The spectral gap from a supersymmetric partner

(a) On the line let W = 2x³ − x|x| + x/2 and H₋ = −d²/dx² + W² − W′. Bound the gap Δ above its ground state.
(b) As in (a), with W = 2x³ − x|x| + 3x/2.

Bounds are rounded outwards (lower ones down, upper ones up). Percentages come from the rounded numbers as printed.

(a) With Q = d/dx + W, H₋ = Q†Q annihilates the normalizable exp(−∫W). QQ† has the same spectrum without that zero, so Δ is the lowest level of H = QQ† = −d²/dx² + V, with V = W² + W′. V and its ground state are even, so only x > 0 is written. For x > 0, V = 4x⁶ − 4x⁵ + 3x⁴ − x³ + 25x²/4 − 2x + 1/2.

As H = H₋ + 2W′ and
  2W′ − 2/3 = 12x² − 4x + 1/3 = 12(x − 1/6)² ≥ 0
the Bakry–Émery bound is Δ ≥ 2/3 > 0.666.

For real w(x), integrating ‖ψ′ + wψ‖² by parts gives H = A†A + U, with A = d/dx + w and U = V + w′ − w² (w(0) = 0 leaves no boundary term). As A†A ≥ 0, Δ ≥ inf U, and a number lies under U if the difference can be written with no negative term.

With w = ax, U = 4x⁶ − 4x⁵ + 3x⁴ − x³ + (25/4 − a²)x² − 2x + a + 1/2, and inf U is largest near a = 2.10. For w = 2x,
  w′ = 2 and w² = 4x²
  U = 4x⁶ − 4x⁵ + 3x⁴ − x³ + 9x²/4 − 2x + 5/2
  U − 2 = 4x⁶ − 4x⁵ + 3x⁴ − x³ + 9x²/4 − 2x + 1/2 = (x − 1/2)²(4x⁴ + x² + 2) + x⁴ ≥ 0
so Δ ≥ 2.

With w = bx³ + ax, U = (4 − b²)x⁶ − 4x⁵ + (3 − 2ab)x⁴ − x³ + (−a² + 3b + 25/4)x² − 2x + a + 1/2, and inf U is largest near a = 2.18 and b = 0.819. For w = 4x³/5 + 87x/40,
  w′ = 12x²/5 + 87/40 and w² = 16x⁶/25 + 87x⁴/25 + 7569x²/1600
  U = 84x⁶/25 − 4x⁵ − 12x⁴/25 − x³ + 6271x²/1600 − 2x + 107/40
  U − 119/50 = (x − 11/12)²[(x − 1/3)²(84x²/25 + 22x/5 + 9558/3025) + 2069x²/36300 + 202x/59895] + 1841x³/598950 + 37361x²/653400 ≥ 0
so Δ ≥ 119/50 = 2.38.

No orthogonality is needed for an upper bound on the partner. The state ψ = e^(−a²x²/2) has ⟨xⁿ⁺²⟩/⟨xⁿ⟩ = (n + 1)/(2a²) and ⟨x⟩ = 1/(√π·a), and kinetic energy a²/2. So ⟨H⟩ = a²/2 + 15/(2a⁶) − 8/(√π·a⁵) + 9/(4a⁴) − 1/(√π·a³) + 25/(8a²) − 2/(√π·a) + 1/2, which has a minimum near a = 1.66, and a = 5/3 gives Δ ≤ 25/18 + 2187/6250 − 1944/(3125√π) + 729/2500 − 27/(125√π) + 9/8 − 6/(5√π) + 1/2 < 2.506.

So 2.380 ≤ Δ ≤ 2.506, a gap of 5.1% of Δ itself. Numerically (uncertified) Δ ≈ 2.4672. On the same scale the lower bounds 0.666, 2.000 and 2.380 miss it by 73%, 19% and 3.5%, and the upper by 1.6%.

(b) For x > 0, V = 4x⁶ − 4x⁵ + 7x⁴ − 3x³ + 33x²/4 − 2x + 3/2.

As H = H₋ + 2W′ and
  2W′ − 8/3 = 12x² − 4x + 1/3 = 12(x − 1/6)² ≥ 0
the Bakry–Émery bound is Δ ≥ 8/3 > 2.666.

With w = ax, U = 4x⁶ − 4x⁵ + 7x⁴ − 3x³ + (33/4 − a²)x² − 2x + a + 3/2, and inf U is largest near a = 2.52. For w = 5x/2,
  w′ = 5/2 and w² = 25x²/4
  U = 4x⁶ − 4x⁵ + 7x⁴ − 3x³ + 2x² − 2x + 4
  U − 69/20 = 4x⁶ − 4x⁵ + 7x⁴ − 3x³ + 2x² − 2x + 11/20 = x(x − 1/2)²(4x³ + 6x + 3) + (55/16)(x − 2/5)² + x²/16 ≥ 0
so Δ ≥ 69/20 = 3.45.

With w = kx³ + bx² + ax, U = (4 − k²)x⁶ − (2bk + 4)x⁵ + (−2ak − b² + 7)x⁴ − (2ab + 3)x³ + (−a² + 3k + 33/4)x² + (2b − 2)x + a + 3/2, and inf U is largest near a = 2.49, b = 0.449 and k = 0.653. For w = 2x³/3 + 5x²/12 + 5x/2,
  w′ = 2x² + 5x/6 + 5/2 and w² = 4x⁶/9 + 5x⁵/9 + 505x⁴/144 + 25x³/12 + 25x²/4
  U = 32x⁶/9 − 41x⁵/9 + 503x⁴/144 − 61x³/12 + 4x² − 7x/6 + 4
  U − 777/200 = (x − 3/4)²[(x − 1/4)²(32x²/9 + 751x/450 + 736/225) + 133x³/150 + x²/1200] + 149x²/57600 + 17x/12800 ≥ 0
so Δ ≥ 777/200 = 3.885.

The state ψ = e^(−a²x²/2) has ⟨xⁿ⁺²⟩/⟨xⁿ⟩ = (n + 1)/(2a²) and ⟨x⟩ = 1/(√π·a), and kinetic energy a²/2. So ⟨H⟩ = a²/2 + 15/(2a⁶) − 8/(√π·a⁵) + 21/(4a⁴) − 3/(√π·a³) + 33/(8a²) − 2/(√π·a) + 3/2, which has a minimum near a = 1.79, and a = 7/4 gives Δ ≤ 49/32 + 30720/117649 − 8192/(16807√π) + 192/343 − 192/(343√π) + 66/49 − 8/(7√π) + 3/2 < 3.964.

So 3.885 ≤ Δ ≤ 3.964, a gap of 2.0% of Δ itself. Numerically (uncertified) Δ ≈ 3.9253. On the same scale the lower bounds 2.666, 3.450 and 3.885 miss it by 32%, 12% and 1.0%, and the upper by 0.99%.